Three neutrons in the 0i13/2 shell with an attraction in J = 10 pairs alone: bounds on the lowest I = 13/2 level

Three neutrons occupy one j = 13/2 orbit, a finite basis of 14 states. In MeV,
H = −n₁₀,
where n_J counts the pairs of angular momentum J = 0, 2, …, 12. The lowest level thus has as many J = 10 pairs as its quantum numbers permit. Bound E, the lowest of the two levels with total spin I = 13/2.

After allowing for any numerical error, bounds are rounded outwards (lower ones down, upper ones up). Gaps and percentages come from the printed numbers.

⟨H⟩ depends only on the mean n_J ≥ 0, so minimizing it under any conditions that every state obeys bounds E from below. There are 3·2/2 = 3 pairs, so E ≥ 3·(−1) = −3. Written as a sum over pairs, I² fixes X = 6 n₂ + 20 n₄ + 42 n₆ + 72 n₈ + 110 n₁₀ + 156 n₁₂ at I(I + 1) + 3·1·j(j + 1) = 195/4 + 585/4 = 195. These sum rules give −1.78, at n₀ = 27/22 and n₁₀ = 39/22.

The square of the rank-k multipole operator (k = 2, …, 13) can't be negative. Recoupled into pairs, it is G_k = 3 + 2 Σ R_k(J) n_J ≥ 0, with R_k(J) = −14{13/2 13/2 J; 13/2 13/2 k} (a 6j symbol). With v particles unpaired (the seniority), the quasi-spin Casimir gives n₀ = (3 − v)(13 − v)/28. The levels divide into 1 with v = 1 and 1 with v = 3, so n₀ ≤ 6/7.

Of these 13 inequalities the minimum violates four. Each step imposes the violated one that raises the bound most. Bounds come from the unrounded minima.
1. Imposing n₀ ≤ 6/7 gives E ≥ −1.76, at n₀ = 6/7, n₂ ≈ 0.391 and n₁₀ ≈ 1.75. In its place, G₃ (which was −0.24) would give −1.76, G₇ (which was −0.70) would give −1.76 and G₉ (which was −0.15) would give −1.77.
Now all 13 hold. The linear program's multipliers give a certificate, in which no term after the first is negative in this sector. Using Σ n_J = 3,
H = −1275/728 + (7/52) n₄ + (9/26) n₆ + (33/52) n₈ + (75/52) n₁₂ + (3/52) (6/7 − n₀) − (1/104) (X − 195) ≥ −1275/728.
Leaving out one group at a time, the linear program falls by just 0.0004 (before rounding) without seniority, and can spare the even-rank G_k or the odd-rank G_k.

Trial states in this sector bound E from above. The one of seniority 1, with n_J ≈ 0.86, 0.12, 0.21, 0.31, 0.40, 0.50, 0.60, gives E ≤ −0.49. One of greatest G₂, with n_J ≈ 0.57, 0.0009, 0.99, 0.40, 0.03, 0.01, 0.99, gives E ≤ 0.00. The best I = 13/2 vector in 14 determinants (9 ms), with n_J ≈ 0.35, 0.41, 0.28, 0.02, 0.73, 1.21, 5×10⁻⁵, gives E ≤ −1.21. The best vector's excess of 0.55 MeV over −1.76 comes from the certificate's terms (multiplier times value in the unrounded state), led by (33/52)·0.733 for n₈ (85%), (7/52)·0.277 for n₄ (7%) and (3/52)·0.504 for (6/7 − n₀) (5%). The other 3% is rounding and smaller terms.

For O of the form a†a†a† (T1) or a†a†a (T2), the three-body terms of O†O + OO† ≥ 0 cancel, which leaves 34 matrix conditions on the n_J, of size ≤ 7. Step 1 violates nine, above all T2 at rank 7/2. That one implies −70 n₀ − 8 n₂ + 98 n₄ + 90 n₆ + 187 n₈ + 17 n₁₂ ≥ 0, where step 1 has −63, and this cut alone gives −1.69. With all 34, a minimum (uncertified) has n_J ≈ 0.16, 0.89, 0.27, 0.00, 0.00, 1.67, 0.00.
conditions | E ≥ | gap | time
sum rules | −1.78 | 110% | <1 ms
linear program | −1.76 | 106% | <1 ms
+ T1 | −1.76 | 106% | 20 ms
+ T2 | −1.68 | 90% | 40 ms
Gaps to the upper bound are shares of the 0.52 MeV of binding below −0.69, the mean energy of all states. So −1.68 ≤ E ≤ −1.21 MeV, with the lower bound from the T2 row, whose own certificate isn't printed.

Nearby spins have these numbers of levels, two lower bounds and upper bound.
I | levels | linear program | + T1, T2 | E ≤
5/2 | 1 | −1.32 | −1.26 | 0.01
7/2 | 1 | −1.39 | −1.35 | −0.99
9/2 | 2 | −1.48 | −1.44 | −1.02
11/2 | 2 | −1.58 | −1.55 | −0.91
13/2 | 2 | −1.76 | −1.68 | −1.21
15/2 | 2 | −1.85 | −1.83 | −0.55
17/2 | 2 | −2.01 | −2.00 | −1.72
19/2 | 1 | −2.20 | −2.18 | −0.03
A further trial vector, of unrestricted spin, puts the ground state at or below −1.95. Run on all 15 possible spins, listed or not, the linear program leaves 17/2 ≤ I ≤ 29/2 for it, the least bound among the rest being −1.85 at I = 15/2. Adding T1 and T2 excludes no more.